A spin glass with unequal bonds on the square lattice, repeating every 20 sites

The infinite square lattice consists of the integer points (x, y), with metric R² = x² + y². Spins σ = ±1 have H = −Σ J σσ′, with bonds on the pairs at R² = 1. The couplings have periods (5,0) and (0,4). Counting x from 0 along each row, the rows y = 0 to 3 of a cell are abcde, fghij, klmno, pqrst. Two letters name a bond, which may cross into the next cell. Unless listed, J = 1.

Sample 1: J = −1 on bg, fg, lm; J = −2 on ej, et, gl, hm, ns, st; J = 2 on ap, bq, ch, ds, kl, kp, ot, pq, pt; J = −3 on mn; J = 3 on bc, cd, hi, ko.
Sample 2: J = −1 on ej, gh, gl, ns, ot; J = 2 on cr, ij, mr, qr; J = −3 on in; J = 3 on ab, de, et, fk, hi, lq, mn, no, rs.
Sample 3: J = −1 on bq, di, fk, ij, ko, lm; J = −2 on kl, mr; J = 2 on bg, fg, gl, in, kp, mn, qr, rs; J = −3 on ap; J = 3 on ae, cd, hi, ns, pt.
Sample 4: J = −1 on ch, cr, di, ej, fj, hi, kl, kp, ot, st; J = −2 on bc, bg; J = 2 on lq, mn, mr; J = −3 on ae, ds; J = 3 on af, de, et, hm, ij, in, ns.

Bound each sample's ground-state energy per cell, E₀, over all configurations of the infinite lattice.

Per cell, E = −S + 2W, where S is the sum of the strengths |J|, and W is that sum over the broken (positive) terms. A loop with a negative product of J is frustrated: it must break a bond. If such loops are weighted so that those through each term add to at most its strength, their total weight is at most W. Those tried here repeat no letter, and loops must close in the infinite lattice.

Sample 1 has S = 65. Its shortest candidates have 4 terms (aejf, aetp, bchg, deji, ghml, lmrq), and the best weights give W ≥ 4. Breaking ae, bg, de, lm in every cell would pay for these, but gives abchgf no break. Allowing up to 6, 8 terms (22, 88 candidates) gives 9/2, 5.
The certificate puts weight 1 on aetp, bchg, lmrq, dijets, cdejonmh. So E₀ ≥ −65 + 2·5 = −55.
Setting σ = +1 only on g, h, i, j, n, o, t, and reversing all spins with each step of (5,0), breaks ae, ch, di, lm, so W = 5 and E₀ = −55. The shortest loops proved 80% of W.

Sample 2 has S = 64. Its shortest candidates have 4 terms (aejf, bchg, deji, fglk, hinm, ijon, kotp, mnsr), and the best weights give W ≥ 7. Breaking bc, ej, fg, hm, jo, ko, ns in every cell would pay for these, but gives abglkf no break. Allowing up to 6, 8 terms (32, 106 candidates) gives 15/2, 8.
The certificate puts weight 1 on bchg, fglk, hinm, ijon, mnsr, mnotsr; 1/2 on aejf, deji, fjinok, aedinokf. So E₀ ≥ −64 + 2·8 = −48.
Setting σ = +1 on the whole cell breaks ej, gh, gl, in, ns, ot, so W = 8 and E₀ = −48. The shortest loops proved 88% of W. A ground state can break terms with spare strength only at zero density, and here these are ab, ap, bq, cd, cr, de, ds, et, fk, hi, kp, lm, lq, pq, pt, qr, rs.

Sample 3 has S = 62. Its shortest candidates have 4 terms (aetp, bcrq, cdih, ghml, ijon, klqp, kotp, mnsr), and the best weights give W ≥ 9. Breaking bc, ch, et, gh, ij, ko, lq, mn in every cell would pay for these, but gives aedstp no break. Allowing up to 6 terms (36 candidates) gives 10.
The certificate puts weight 2 on mnsr; 1 on aetp, bcrq, cdih, ghml, ijon, klqp, kotp, aedstp. So E₀ ≥ −62 + 2·10 = −42.
Setting σ = −1 only on a, b, e, f, g, j, l, o breaks bc, de, di, et, gh, lq, mr, no, ot, so W = 10 and E₀ = −42. The shortest loops proved 90% of W. Strength is spare on ab, ae, af, ap, bg, cd, ej, fg, fj, fk, gl, hi, in, kl, ns, qr.

Sample 4 has S = 63. Its shortest candidates have 4 terms (abgf, aejf, aetp, bchg, cdih, fglk, fjok, hinm), and the best weights give W ≥ 5. Breaking ap, fg, fj, gh, hi in every cell would pay for these, but gives abqpte no break. Allowing up to 6 terms (24 candidates) gives 6.
The certificate puts weight 1 on aejf, bchg, fglk, hinm, abqpte, aetokp. So E₀ ≥ −63 + 2·6 = −51.
Setting σ = −1 only on a, c, d, e, f, g, k, t, and reversing all spins with each step of (5,0), breaks ab, ap, fj, gh, gl, hi, so W = 6 and E₀ = −51. The shortest loops proved 83% of W. Strength is spare on af, bc, bg, cd, cr, de, di, ds, et, hm, ij, in, jo, lm, lq, mn, mr, no, ns, qr, rs, st.

All this took 2 s.